Envelope bounds from Coulomb and oscillator tangents

A particle in three dimensions has H = −∇² + V with V = −2/√r (ħ²/2m = 1). E(n, ℓ) is the level with n radial nodes and angular momentum ℓ. Enclose E(0, 1), E(0, 8) and E(1, 2).

Bounds are rounded outwards (lower ones down, upper ones up). Percentage gaps come from the rounded numbers as printed.

Here V′ = 1/r^(3/2), and
  (r²V′)′ = 1/(2√r) ≥ 0
  (V′/r)′ = −5/(2r^(7/2)) ≤ 0
So V is convex in −1/r and concave in r². It lies above each tangent A − Z/r, with levels A − Z²/(2n + 2ℓ + 2)², and below each tangent B + ω²r², with levels B + ω(4n + 2ℓ + 3).

E(0, 1). The best Coulomb contact solves r³V′ = 8, near r = 4.00. At r = 4, Z = r²V′ = 2 and A = V + rV′ = −1/2, so E ≥ −1/2 − (1/2)² = −3/4 = −0.75. For the oscillator r³V′ = 25/2 near 5.39. At r = 25/4, ω² = V′/(2r) = 16/3125 and B = V − rV′/2 = −1, so E ≤ −1 + 5√(16/3125) = 4√5/25 − 1 < −0.6422.

E(0, 8). The best Coulomb contact solves r³V′ = 162, near r = 29.7. At r = 121/4, Z = r²V′ = 11/2 and A = V + rV′ = −2/11, so E ≥ −2/11 − (11/36)² = −3923/14256 > −0.2752. For the oscillator r³V′ = 361/2 near 31.9. At r = 121/4, ω² = V′/(2r) = 16/161051 and B = V − rV′/2 = −5/11, so E ≤ −5/11 + 19√(16/161051) < −0.2651.

E(1, 2). The best Coulomb contact solves r³V′ = 32, near r = 10.1. At r = 9, Z = r²V′ = 3 and A = V + rV′ = −1/3, so E ≥ −1/3 − (3/8)² = −91/192 > −0.4740. For the oscillator r³V′ = 121/2 near 15.4. At r = 16, ω² = V′/(2r) = 1/2048 and B = V − rV′/2 = −5/8, so E ≤ −5/8 + 11√(1/2048) = 11√2/64 − 5/8 < −0.3819.

The bounds, and their gap as a share of the state's kinetic energy, are
level | lower | upper | numerical (uncertified) | kinetic energy (uncertified) | gap
E(0, 1) | −0.7500 | −0.6422 | −0.72221 | 0.241 | 45%
E(0, 8) | −0.2752 | −0.2651 | −0.27287 | 0.0910 | 11%
E(1, 2) | −0.4740 | −0.3819 | −0.44555 | 0.149 | 62%